Weighted clusters for the mixed-field Ising antiferromagnet on the face-centred cubic lattice, g = 12, h = 1.5

Spins 1/2 with Pauli matrices X, Y, Z sit on the infinite face-centred cubic lattice. Its 3D cell has one site (A), and A(1,0,0) is A shifted by (1,0,0) cells. Each cell's six bonds are equivalent, with J = 1: A–A(1,0,0), A–A(0,1,0), A–A(0,0,1), A–A(1,−1,0), A–A(1,0,1), A–A(0,1,1).
H = Σ J ZᵢZⱼ − h Σ Xᵢ − g Σ Zᵢ counts each bond once, with g = 12 and h = 1.5. Bound the ground-state energy per site, e.

Bounds are rounded outwards (lower ones down, upper ones up), and a tiny safety margin can shift even round values. Gaps and percentages come from the printed numbers.

Let z be the mean of ⟨ZZ⟩ over the bonds, x that of ⟨X⟩ over the sites and m that of ⟨Z⟩ over the sites. Then e = 6z − 1.5 x − 12m. A site's X term anticommutes with its half of its bonds plus its Z term, of norm 18. Their squares add, so e ≥ −√(1.5² + 18²) ≥ −18.0624.

Any state bounds e from above. These repeat a unit along the given cell vectors, perhaps with commuting or disjoint gates on top, so that interval arithmetic can evaluate them on the infinite lattice.
optimized unit | repeated by | e ≤
one unentangled spin | (1,0,0) (0,1,0) (0,0,1) | −6.6641
one spin with 6 commuting gates exp(−iθSᶻSᶻ), one a bond, in local axes | (1,0,0) (0,1,0) (0,0,1) | −6.7061
one 16-site cluster | (3,−1,0) (1,−2,1) (0,2,2) | −6.6885
one 16-site cluster joined by four 4-site gates | (3,−1,0) (1,−2,1) (0,2,2) | −6.7026

For Anderson's cluster bound, spread one cell's total couplings, 6 for z, −1.5 for x and −12 for m, over the matching terms in a cluster, to make an operator W. Averaged over its symmetry copies, ⟨W⟩ = e in the ground state, so e ≥ λ for its lowest eigenvalue λ. The weights can be tuned, and other terms added with weights that cancel over equivalent places, since neither changes that average. These are six of 49 clusters tried with tuned weights, each the best trade-off of bound and simplicity in its size range, except V, picked as a weaker contrast:
I, a tetrahedron: A, A(1,0,0), A(0,1,0), A(0,0,−1)
II, a triangle with one of its 22 neighbours and three further sites: A, A(1,0,0), A(0,0,−1), A(0,1,0), A(0,2,0), A(−1,2,0), A(0,2,1)
III, a triangle with six of its 22 neighbours: A, A(1,0,0), A(0,0,−1), A(1,−1,0), A(0,−1,−1), A(1,−1,−1), A(1,0,1), A(1,0,−1), A(−1,0,−1)
IV, A with ten of its twelve neighbours: A, A(0,1,1), A(0,−1,−1), A(0,−1,0), A(0,0,1), A(−1,1,0), A(−1,0,−1), A(0,1,0), A(0,0,−1), A(1,−1,0), A(1,0,1)
V, a square with six of its 26 neighbours and one further site: A, A(1,0,0), A(1,1,1), A(0,1,1), A(0,1,0), A(1,0,1), A(−1,1,1), A(0,2,2), A(−1,2,2), A(0,1,2), A(−1,2,1)
VI, A with its twelve neighbours: A, A(1,0,0), A(−1,0,0), A(0,1,0), A(0,−1,0), A(0,0,1), A(0,0,−1), A(1,−1,0), A(−1,1,0), A(1,0,1), A(−1,0,−1), A(0,1,1), A(0,−1,−1)

The table has certified lower bounds on e, with the number of free weights in brackets. The gap is from a row's best bound to the best trial state's energy, relative to that energy's magnitude, 6.7061.
cluster | sites | bonds | equal weights | tuned weights | added pair terms | added three-site terms | gap | seconds
I | 4 | 6 | −6.8435 | none free | none free | none free | 2.0% | <0.1
II | 7 | 12 | −8.7024 | −6.7922 (3) | −6.7809 (7) | −6.7809 (17) | 1.1% | 0.5
III | 9 | 21 | −7.2939 | −6.7725 (8) | −6.7679 (30) | −6.7666 (172) | 0.90% | 18
IV | 11 | 26 | −8.6018 | −6.7529 (8) | −6.7429 (40) | not run | 0.55% | 6
V | 11 | 24 | −8.0859 | −6.7792 (6) | −6.7620 (24) | −6.7608 (100) | 0.82% | 47
VI | 13 | 36 | −8.3426 | −6.7384 (3) | −6.7350 (7) | not run | 0.43% | 13
On VI, tuned weights close 98% of the gap from −8.3426 and added pair terms 0.21%.

Number the sites of IV from 1 to 11. Each row's terms share its weight evenly.
for | terms | equal weight | mean in a ground state of that W | tuned weight
z | 1–2, 1–3 | 6/13 | −0.942 | 1.12
z | 1–4, 1–5, 1–6, 1–7, 1–8, 1–9, 1–10, 1–11 | 24/13 | −0.971 | 3.71
z | 2–5, 2–6, 2–8, 2–11, 3–4, 3–7, 3–9, 3–10 | 24/13 | 0.928 | 0.64
z | 4–5, 6–7, 8–9, 10–11 | 12/13 | 0.957 | 0.24
z | 4–10, 5–11, 6–8, 7–9 | 12/13 | 0.957 | 0.29
x | 1 | −3/22 | 0.120 | −1.04
x | 2, 3 | −3/11 | 0.315 | −0.11
x | 4, 5, 6, 7, 8, 9, 10, 11 | −12/11 | 0.207 | −0.35
m | 1 | −12/11 | −0.993 | −5.39
m | 2, 3 | −24/11 | 0.949 | −1.61
m | 4, 5, 6, 7, 8, 9, 10, 11 | −96/11 | 0.978 | −5
Equal weights let m be −0.993 on site 1 but 0.978 on the equivalent site 4. Tuning gives these two terms the weights −5.4 and −0.63, and both means become 0.754 in a mixture of the tuned W's lowest states. With these rounded weights, interval Cholesky factorization proves W ≥ −6.7531, so e ≥ −6.7531. The table's −6.7529 comes from a separate certificate, with the weights tuned to seven decimals.

That optimum still tells apart operators that the lattice makes equivalent. Added terms equalize the set below, the best of up to four tried, using four of the 32 further free weights.
added terms | mean beforehand | weight
Y₁Y₂, Y₁Y₃ | 0.084 | 0.09
Y₁Y₅, Y₁Y₈, Y₁Y₁₀, Y₁Y₁₁, Y₁Y₄, Y₁Y₆, Y₁Y₇, Y₁Y₉ | 0.070 | −0.36
Y₂Y₁₁, Y₃Y₄, Y₃Y₉, Y₃Y₁₀, Y₂Y₅, Y₂Y₆, Y₃Y₇, Y₂Y₈ | 0.097 | 0.17
Y₄Y₅, Y₆Y₇, Y₈Y₉, Y₁₀Y₁₁ | 0.078 | −0.02
Y₄Y₁₀, Y₅Y₁₁, Y₆Y₈, Y₇Y₉ | 0.103 | 0.12
The eleven earlier weights are now 1.41, 2.88, 1.11, 0, 0.6, −1.06, −0.14, −0.3, −4.97, −2.3, −4.73. With this rounding, W ≥ −6.7474, so e ≥ −6.7474, a gain of 0.0057. The table's −6.7429 comes from a separate certificate, with all 40 free weights tuned to seven decimals.

The best lower bound is the table's entry for VI with added pair terms, whose certificate isn't printed. So −6.7350 ≤ e ≤ −6.7061, which is 0.0420 to 0.0709 below the unentangled state's −6.6641. Diagonalizing 15 sites with periods (2,1,1) (2,−2,1) (1,−2,−2) gives an uncertified −6.7084.
uncertified mean | optimum of cluster VI | best trial state | difference × coefficient in e
z | 0.5586 | 0.6239 | 0.3918
x | 0.5824 | 0.5859 | −0.0053
m | 0.7678 | 0.7976 | −0.3576
The last column adds up to 0.0289, which is cluster VI's gap.

Retuning cluster IV, without added terms, at other values of h gives these bounds, beside its uncertified means:
h | e ≥ | z | x | m
0 | −6.0001 | 0.27 | 0.00 | 0.63
0.5 | −6.2176 | 0.59 | 0.48 | 0.79
1 | −6.4713 | 0.56 | 0.54 | 0.77
2 | −7.0564 | 0.50 | 0.63 | 0.73
2.5 | −7.3776 | 0.47 | 0.66 | 0.71
3.5 | −8.0620 | 0.41 | 0.71 | 0.67
Used as a trial state at another h, the original ground state has energy e + (−x)(h − 1.5), which can't be below that row's bound. Since e ≤ −6.7061, h = 2.5 gives x ≤ (−7.3776 + 6.7061)/(−1) ≤ 0.672 and h = 0.5 gives x ≥ (−6.2176 + 6.7061)/1 ≥ 0.488.